The monomer–dimer gas on a two-dimensional net with coordination 3, 4, 5 and 6

The infinite net has sites A, B, C and D in each cell (r₁,r₂). The bonds are A–B, A–B(−1,0), A–C(0,−1), B–C, B–C(1,0), B–D, B–D(0,−1), C–D, C–D(−1,0) and their translates, where a bare letter means cell 0. Dimers cover bonds, no two sharing a site, with activity z = 1/4. Bound the pressure p = lim (ln Z)/N per site.

Bounds are rounded outwards (lower ones down, upper ones up). Gaps and percentages come from the printed numbers.

By Heilmann–Lieb the matching polynomial's roots are real, with squares x ≤ 4(6 − 1) = 20. So p is the mean of g(x) = ½ ln(1 + (1/4)x), whose derivatives alternate in sign. By Godsil, ⟨xᵏ⟩ counts closed walks of length 2k on the tree of self-avoiding paths.

From A, the paths of 1, 2, … steps number 3, 14, 48, 160, 538, and the closed walks of 2, 4, … steps 3, 3² + 2×5 + 4 = 23, 3³ + 2×3×14 + 2×5² + 4² + 48 = 225, then 2437 and 27873.
From B, the paths of 1, 2, … steps number 6, 18, 66, 220, 704, and the closed walks of 2, 4, … steps 6, 6² + 2×2 + 2×4 + 2×3 = 54, 6³ + 2×6×18 + 2×2² + 2×4² + 2×3² + 66 = 556, then 6144 and 70924.
From C, the paths of 1, 2, … steps number 5, 18, 62, 202, 680, and the closed walks of 2, 4, … steps 5, 5² + 2 + 2×5 + 2×3 = 43, 5³ + 2×5×18 + 2² + 2×5² + 2×3² + 62 = 439, then 4847 and 55971.
From D, the paths of 1, 2, … steps number 4, 18, 56, 192, 646, and the closed walks of 2, 4, … steps 4, 4² + 2×5 + 2×4 = 34, 4³ + 2×4×18 + 2×5² + 2×4² + 56 = 346, then 3814 and 44010.
With two rings of 3 bonds per cell, the mean first departs from that on the tree of all non-reversing paths at k = 3: 789/2 − 6×2/4 = 783/2.

For k = 0, 1, …, the moments mₖ = ⟨xᵏ⟩ begin 1, 9/2, 77/2, 783/2, 8621/2, 99389/2, 1180955/2, 14335897/2. The means of (20 − x)xᵏ begin 31/2, 103/2, 757/2, 7039/2, 73031/2, 806825/2.

A Gauss, Radau or Lobatto rule replaces the spectrum by a few weighted nodes with the same moments up to order K, fixing none, one or both ends of x's range as nodes. The others are the roots of a polynomial that is orthogonal under the weight which vanishes at those ends. The rule integrates a Hermite interpolant of g, whose remainder has one sign, so rules with a node at 0 give lower bounds and the others upper bounds.
K = 1: Lobatto gives (31/40) g(0) + (9/40) g(20), so p ≥ 0.201.
   Gauss gives g(9/2), so p ≤ 0.377.
K = 2: Radau gives (73/154) g(0) + (81/154) g(77/9), so p ≥ 0.300.
   Radau gives (961/1034) g(103/31) + (73/1034) g(20) ≈ 0.2810 + 0.0632, so p ≤ 0.345.
K = 3: Lobatto gives 0.4246 g(0) + 0.5539 g(757/103) + 0.02145 g(20) ≈ 0 + 0.289 + 0.019, so p ≥ 0.308.
   Gauss, from the roots of 73x² − 873x + 1118, gives 0.6636 g(1.459) + 0.3364 g(10.50) ≈ 0.103 + 0.217, so p ≤ 0.320.
K = 4: Radau, from the roots of 559x² − 8649x + 25364, gives 0.3140 g(0) + 0.44902 g(3.9317) + 0.236956 g(11.5406) ≈ 0 + 0.15369 + 0.16079, so p ≥ 0.3144.
   Radau, from the roots of 2143x² − 23373x + 25328, gives 0.6204 g(1.220) + 0.3732 g(9.687) + 0.006397 g(20) ≈ 0.08258 + 0.22955 + 0.00573, so p ≤ 0.3179.
K = 5: Lobatto, from the roots of 75984x² − 1096835x + 2868473, gives 0.29169 g(0) + 0.43723 g(3.4305) + 0.26919 g(11.005) + 0.0018883 g(20) ≈ 0 + 0.1354 + 0.1779 + 0.0017, so p ≥ 0.3150.
   Gauss, from the roots of 15930x³ − 302329x² + 1390779x − 855434, gives 0.4959 g(0.7250) + 0.32782 g(6.0893) + 0.17628 g(12.164) ≈ 0.04130 + 0.15165 + 0.12309, so p ≤ 0.3161.
K = 6: Radau, from the roots of 427717x³ − 9600714x² + 60291308x − 90268879, gives 0.2341 g(0) + 0.3736 g(2.181) + 0.25575 g(7.7013) + 0.13655 g(12.564) ≈ 0 + 0.08129 + 0.13726 + 0.09701, so p ≥ 0.31556.
   Radau, from the roots of 16734273x³ − 300534306x² + 1274943302x − 697007681, gives 0.47036 g(0.63973) + 0.327165 g(5.51596) + 0.2019297 g(11.80352) + 0.0005495 g(20) ≈ 0.034892 + 0.141773 + 0.138719 + 0.000492, so p ≤ 0.31588.

Gaps are relative to the last row's midpoint, p ≈ 0.316, and some odd K are skipped.
K | p ≥ | p ≤ | gap/p
6 | 0.31556 | 0.31588 | 0.10%
7 | 0.315613 | 0.315710 | 0.031%
8 | 0.315663 | 0.315695 | 0.010%
10 | 0.3156735 | 0.3156768 | 0.0010%
12 | 0.31567461 | 0.31567497 | 0.00011%
13 | 0.31567466 | 0.31567479 | 4.1×10⁻⁵%
These rules and 13 exact moments took 1 s. The Mayer series begins 9/16 − 77/128 + 261/256 − 8621/4096 ≈ −1.124, with growing terms. Over a range of z, K = 8 gives:
z | p ≥ | p ≤
1/16 | 0.113686 | 0.113687
1/8 | 0.195724 | 0.195726
1/4 | 0.315663 | 0.315695
1/2 | 0.47594 | 0.47636
1 | 0.6739 | 0.6768
5/2 | 0.981 | 0.998

The covered share of the sites is ρ = ⟨zx/(1 + zx)⟩. Its derivatives in x alternate too, and the rules without the top node are Padé approximants. These are the first few.
ρ ≤ 9z/(2 + 9z) ≤ 0.5295
ρ ≥ 81z/(18 + 154z) ≥ 0.3584
ρ ≤ (657z + 2236z²)/(146 + 1746z + 2236z²) ≤ 0.4210
ρ ≥ (5031z + 34798z²)/(1118 + 17298z + 50728z²) ≥ 0.3985
ρ ≤ (143370z + 1494351z² + 1710868z³)/(31860 + 604658z + 2781558z² + 1710868z³) ≤ 0.4066
K = 13 gives 0.4044675 ≤ ρ ≤ 0.4044691. The Bethe approximation, which ignores rings, gives p ≈ 0.31597, and that lies 0.093% of p above the upper bound.